Which excitation classes a density-matrix bound needs: methylenephosphorane (H₃PCH₂), (8e, 8o)

The model geometry is Cs, with these bond lengths in Å: C–P 1.67; P–H1, P–H2 1.41; P–H3 1.45; C–H4, C–H5 1.09. Angles: H3–P–C 130°, H1–P–C 113°, H4–C–P 118°. Dihedrals: H3–P–C–H4 76°, H1–P–C–H4 −45°, H2–P–C–H4 −163°. H is the Coulomb Hamiltonian of 8 electrons in the 8 natural orbitals of a ¹A′ CASSCF/def2-SVP solution, with 9 inner orbitals (7 a′, 2 a″) kept full. This finite model is defined by its integrals in double precision, and its lower bounds say nothing about the continuum.

Orbitals (Cs labels; main atomic weights; outer means beyond the valence shells):
1 (a′): σ(P–H); P 3s 40%, H1/H2 1s 20%, P 3p 15%
2 (a′): σ(P–H); P 3p 49%, H1/H2 1s 26%
3 (a″): σ(P–H1, P–H2); H1/H2 1s 53%, P 3p 44%
4 (a′): σ(C–P, P–H3); C 2p 51%, H3 1s 26%
5 (a′): σ*(C–P, P–H3); H3 1s 29%, C 2p 24%, P 3p 22%
6 (a′): σ*(P–H1, P–H2); H1/H2 1s 46%, P 3p 31%
7 (a″): σ*(P–H1, P–H2); P 3p 47%, H1/H2 1s 45%
8 (a′): partly outer

The determinant Φ with occupations |22220000⟩ lies at −381.2818 hartree. E is H's lowest singlet eigenvalue, in millihartree (mEh) from there, and −E will be called the correlation energy. If operators are sorted by whether each index is filled or empty in Φ, which classes tighten the lower bound?

Energy bounds are rounded outwards (lower ones down, upper ones up). The gaps and percentages that follow come from the printed numbers.

⟨H⟩ is linear in the one- and two-electron density matrices (the moments), so its minimum under conditions that every state obeys is a lower bound, here certified in interval arithmetic. The minimizing moments are called the optimum. With annihilators a, occupations n = a†a and their total N, ⟨B†B⟩ ≥ 0 for any linear combination B of monomials aa (D), a†a† (Q) or a†a (G). For aaa (T1) or a†aa (T2), the three-electron terms cancel in ⟨B†B + BB†⟩ ≥ 0. The moments are spin-invariant, and obey the sum rules ⟨X(N − 8)⟩ = ⟨XS_z⟩ = 0 for X = 1 or a†a.

Full CI (924 ¹A′ functions) gives a state Ψ with the leading weights |22220000⟩ 0.955, |22202000⟩ 0.010, |21120110⟩ 0.0047, |22020020⟩ 0.0035, |21211001⟩ 0.0030, |12120110⟩ 0.0023 and occupations 1.985, 1.979, 1.978, 1.967, 0.038, 0.022, 0.019, 0.011. Ψ proves E ≤ −61.4596 and is numerically exact, so a lower bound's gap to that is its own slack. DQG gives E ≥ −70.25 in 0.2 s, a gap of 8.7904 mEh, or 14% of the correlation energy.

Write o for an annihilator on the filled orbitals 1, 2, 3 and 4, and v for one on the empty 5, 6, 7 and 8. The column Φ has ⟨B†B⟩, or ⟨B†B + BB†⟩, in Φ for a monomial B on distinct spin orbitals. Moments are uncertified. Barring one class of monomials from the B of DQG gives:
class | monomials | Φ | E ≥ without it | factor on the gap
oo (D) | C(8,2) = 28 | 1 | −72.00 | ×1.20
ov (D) | 8×8 = 64 | 0 | −71.10 | ×1.10
vv (D) | C(8,2) = 28 | 0 | −72.26 | ×1.23
o†o† (Q) | C(8,2) = 28 | 0 | −72.23 | ×1.23
o†v† (Q) | 8×8 = 64 | 0 | −71.10 | ×1.10
v†v† (Q) | C(8,2) = 28 | 1 | −72.13 | ×1.21
o†o (G) | 8×8 = 64 | 0 | −77.80 | ×1.86
o†v (G) | 8×8 = 64 | 0 | −146.6 | ×9.69
v†o (G) | 8×8 = 64 | 1 | −146.3 | ×9.65
v†v (G) | 8×8 = 64 | 0 | −77.06 | ×1.77

Without vv, the optimum violates D, for example on orbitals 4 [σ(C–P, P–H3)], 5 [σ*(C–P, P–H3)] and 6 [σ*(P–H1, P–H2)]. Take B₁ = a₄↓a₄↑, B₂ = a₅↓a₅↑ and B₃ = a₆↓a₆↑.
rounded mean of | Ψ | optimum
B₁†B₁ = n₄↑n₄↓ | 0.9792 | 0.9795
B₂†B₂ = n₅↑n₅↓ | 0.0144 | 0.0153
B₃†B₃ = n₆↑n₆↓ | 0.0050 | 0.0050
B₁†B₂ = a†₄↑a†₄↓a₅↓a₅↑ | −0.1020 | −0.1091
B₁†B₃ = a†₄↑a†₄↓a₆↓a₆↑ | −0.0136 | −0.0281
B₂†B₃ = a†₅↑a†₅↓a₆↓a₆↑ | 0.0024 | −0.0032
For B = B₁ + 6B₂ + 6B₃, the last column gives ⟨B†B⟩ = 0.9795 + 36×0.0153 + 36×0.0050 − 12×0.1091 − 12×0.0281 − 72×0.0032 = −0.1665, against 0.4632 in Ψ.

Without o†o†, the optimum violates Q, for example on orbitals 2 [σ(P–H)], 4 [σ(C–P, P–H3)] and 5 [σ*(C–P, P–H3)]. Take B₁ = a†₅↑a†₅↓, B₂ = a†₄↑a†₄↓ and B₃ = a†₂↑a†₂↓.
rounded mean of | Ψ | optimum
B₁†B₁ = (1−n₅↑)(1−n₅↓) = 1 − n₅↑ − n₅↓ + n₅↑n₅↓ | 0.9761 | 0.9758
B₂†B₂ = (1−n₄↑)(1−n₄↓) = 1 − n₄↑ − n₄↓ + n₄↑n₄↓ | 0.0124 | 0.0130
B₃†B₃ = (1−n₂↑)(1−n₂↓) = 1 − n₂↑ − n₂↓ + n₂↑n₂↓ | 0.0036 | 0.0002
B₁†B₂ = a₅↓a₅↑a†₄↑a†₄↓ = a†₄↑a†₄↓a₅↓a₅↑ | −0.1020 | −0.1088
B₁†B₃ = a₅↓a₅↑a†₂↑a†₂↓ = a†₂↑a†₂↓a₅↓a₅↑ | −0.0369 | −0.0454
B₂†B₃ = a₄↓a₄↑a†₂↑a†₂↓ = a†₂↑a†₂↓a₄↓a₄↑ | 0.0046 | −0.0010
For B = B₁ + 4B₂ + 5B₃, the last column gives ⟨B†B⟩ = 0.9758 + 16×0.0130 + 25×0.0002 − 8×0.1088 − 10×0.0454 − 40×0.0010 = −0.1756, against 0.2635 in Ψ.

Without o†v, the optimum violates G, for example on orbitals 3 [σ(P–H1, P–H2)], 4 [σ(C–P, P–H3)], 7 [σ*(P–H1, P–H2)] and 8 [partly outer]. Take B₁ = a†₇↓a₃↓, B₂ = a†₃↑a₇↑ and B₃ = a†₄↑a₈↑.
rounded mean of | Ψ | optimum
B₁†B₁ = n₃↓(1−n₇↓) = n₃↓ − n₃↓n₇↓ | 0.986 | 0.976
B₂†B₂ = (1−n₃↑)n₇↑ = n₇↑ − n₃↑n₇↑ | 0.006 | 0.024
B₃†B₃ = (1−n₄↑)n₈↑ = n₈↑ − n₄↑n₈↑ | 0.003 | 0.023
B₁†B₂ = a†₃↓a₇↓a†₃↑a₇↑ = a†₃↑a†₃↓a₇↓a₇↑ | −0.059 | −0.144
B₁†B₃ = a†₃↓a₇↓a†₄↑a₈↑ = a†₃↓a†₄↑a₈↑a₇↓ | 0.009 | 0.139
B₂†B₃ = a†₇↑a₃↑a†₄↑a₈↑ = −a†₄↑a†₇↑a₈↑a₃↑ | −0.002 | 0.000
For B = B₁ + 3B₂ − 3B₃, the last column gives ⟨B†B⟩ = 0.976 + 9×0.024 + 9×0.023 − 6×0.144 − 6×0.139 − 18×0.000 = −0.299, against 0.695 in Ψ.

Now add one three-index class to DQG. An eigenvalue is the least value of a condition's mean square over B with coefficients of norm 1, here at the DQG optimum (– if above −10⁻⁵).
class | monomials | Φ | eigenvalue | E ≥ | gap closed
ooo (T1) | C(8,3) = 56 | 1 | – | −70.25 | 0%
oov (T1) | C(8,2)×8 = 224 | 0 | −0.0030 | −67.75 | 28%
ovv (T1) | 8×C(8,2) = 224 | 0 | −0.0035 | −67.91 | 27%
vvv (T1) | C(8,3) = 56 | 1 | – | −70.25 | 0%
o†oo (T2) | 8×C(8,2) = 224 | 0 | −0.0030 | −69.88 | 4.2%
o†ov (T2) | 8×8×8 = 512 | 0 | −0.0047 | −67.39 | 33%
o†vv (T2) | 8×C(8,2) = 224 | 1 | – | −70.25 | 0%
v†oo (T2) | 8×C(8,2) = 224 | 1 | – | −70.25 | 0%
v†ov (T2) | 8×8×8 = 512 | 0 | −0.0031 | −67.70 | 29%
v†vv (T2) | 8×C(8,2) = 224 | 0 | −0.00079 | −70.19 | 0.7%

Within o†ov, the DQG optimum violates T2, for example on orbitals 1 [σ(P–H)], 3 [σ(P–H1, P–H2)] and 8 [partly outer]. Take B₁ = a†₁↓a₈↓a₃↑ and B₂ = a†₃↓a₈↓a₁↑ (braces are anticommutators).
rounded mean of | Ψ | DQG
{B₁†, B₁} = (1−n₁↓)n₃↑n₈↓ + n₁↓(1−n₃↑)(1−n₈↓) = n₁↓ − n₁↓n₃↑ − n₁↓n₈↓ + n₃↑n₈↓ | 0.0098 | 0.0102
{B₂†, B₂} = n₁↑(1−n₃↓)n₈↓ + (1−n₁↑)n₃↓(1−n₈↓) | 0.0044 | −0.0001
{B₁†, B₂} = −[n₈↓ + (1−n₈↓)]a†₃↑a†₃↓a₁↓a₁↑ = −a†₃↑a†₃↓a₁↓a₁↑ | −0.0025 | −0.0038
The last column's −0.0001 for B₂ is already impossible, and the cross term makes it worse. For B = B₁ + 2B₂, ⟨B†B + BB†⟩ = 0.0102 − 4×0.0001 − 4×0.0038 = −0.0054, against 0.0174 in Ψ. Alone, this 2×2 block gives E ≥ −70.21, closing 0.5% of the gap.

Two classes in the same B also bring their cross terms. The best six of the 21 pairs within T1 or T2:
pair | their separate shares | E ≥ | gap closed
o†ov with v†oo | 33% and 0% | −64.73 | 63%
o†vv with v†ov | 0% and 29% | −64.86 | 61%
ooo with ovv | 0% and 27% | −64.89 | 61%
oov with vvv | 28% and 0% | −65.06 | 59%
o†ov with v†ov | 33% and 29% | −66.33 | 45%
o†oo with v†ov | 4.2% and 29% | −66.34 | 44%

Across o†ov and v†oo, the DQG optimum violates T2, for example on orbitals 1 [σ(P–H)], 3 [σ(P–H1, P–H2)], 5 [σ*(C–P, P–H3)] and 7 [σ*(P–H1, P–H2)]. Take B₁ = a†₇↓a₃↑a₁↑ and B₂ = a†₁↓a₅↑a₁↑.
rounded mean of | Ψ | DQG
{B₁†, B₁} = n₁↑n₃↑(1−n₇↓) + (1−n₁↑)(1−n₃↑)n₇↓ = n₇↓ + n₁↑n₃↑ − n₁↑n₇↓ − n₃↑n₇↓ | 0.9796 | 0.9866
{B₂†, B₂} = n₁↑(1−n₁↓)n₅↑ + (1−n₁↑)n₁↓(1−n₅↑) | 0.0040 | 0.0004
{B₁†, B₂} = [n₁↑ + (1−n₁↑)]a†₁↓a†₃↑a₇↓a₅↑ = a†₁↓a†₃↑a₇↓a₅↑ | −0.0122 | −0.0323
In the last column the cross term's size exceeds the Cauchy–Schwarz limit √(0.9866×0.0004) = 0.0199. For B = B₁ + 21B₂, ⟨B†B + BB†⟩ = 0.9866 + 441×0.0004 − 42×0.0323 = −0.1936, against 2.2312 in Ψ. Alone, this 2×2 block gives E ≥ −70.23, closing 0.2% of the gap.

Across o†vv and v†ov, the DQG optimum violates T2, for example on orbitals 3 [σ(P–H1, P–H2)] and 6, 7 [σ*(P–H1, P–H2)]. Take B₁ = a†₃↓a₇↑a₆↑ and B₂ = a†₆↓a₇↑a₃↑.
rounded mean of | Ψ | DQG
{B₁†, B₁} = (1−n₃↓)n₆↑n₇↑ + n₃↓(1−n₆↑)(1−n₇↑) = n₃↓ − n₃↓n₆↑ − n₃↓n₇↑ + n₆↑n₇↑ | 0.9785 | 0.9834
{B₂†, B₂} = n₃↑(1−n₆↓)n₇↑ + (1−n₃↑)n₆↓(1−n₇↑) | 0.0038 | 0.0019
{B₁†, B₂} = −[n₇↑ + (1−n₇↑)]a†₆↑a†₆↓a₃↓a₃↑ = −a†₆↑a†₆↓a₃↓a₃↑ | 0.0449 | 0.0504
In the last column the cross term's size exceeds the Cauchy–Schwarz limit √(0.9834×0.0019) = 0.0432. For B = B₁ − 15B₂, ⟨B†B + BB†⟩ = 0.9834 + 225×0.0019 − 30×0.0504 = −0.1011, against 0.4865 in Ψ. Alone, this 2×2 block gives E ≥ −70.23, closing 0.2% of the gap.

From the best pair, classes are added according to the eigenvalue that they expose at the last optimum.
added | eigenvalue | spin-adapted operators | E ≥ | gap over −E | DQG gap closed | seconds
o†ov, v†oo | −0.0065 | 280 | −64.73 | 5.3% | 63% | 0.4
v†vv | −0.0025 | 368 | −62.937 | 2.4% | 83% | 0.7
v†ov | −0.00082 | 560 | −62.112 | 1.1% | 93% | 1.8
o†oo | −0.00016 | 648 | −61.769 | 0.50% | 96% | 2.8
o†vv | −0.00010 | 736 | −61.5272 | 0.11% | 99.2% | 3.7
ooo, oov, ovv, vvv | not calculated | 960 | −61.5272 | 0.11% | 99.2% | 4.2

With 29% of the operators, o†ov and v†oo bring 63% of what all of T1 and T2 bring.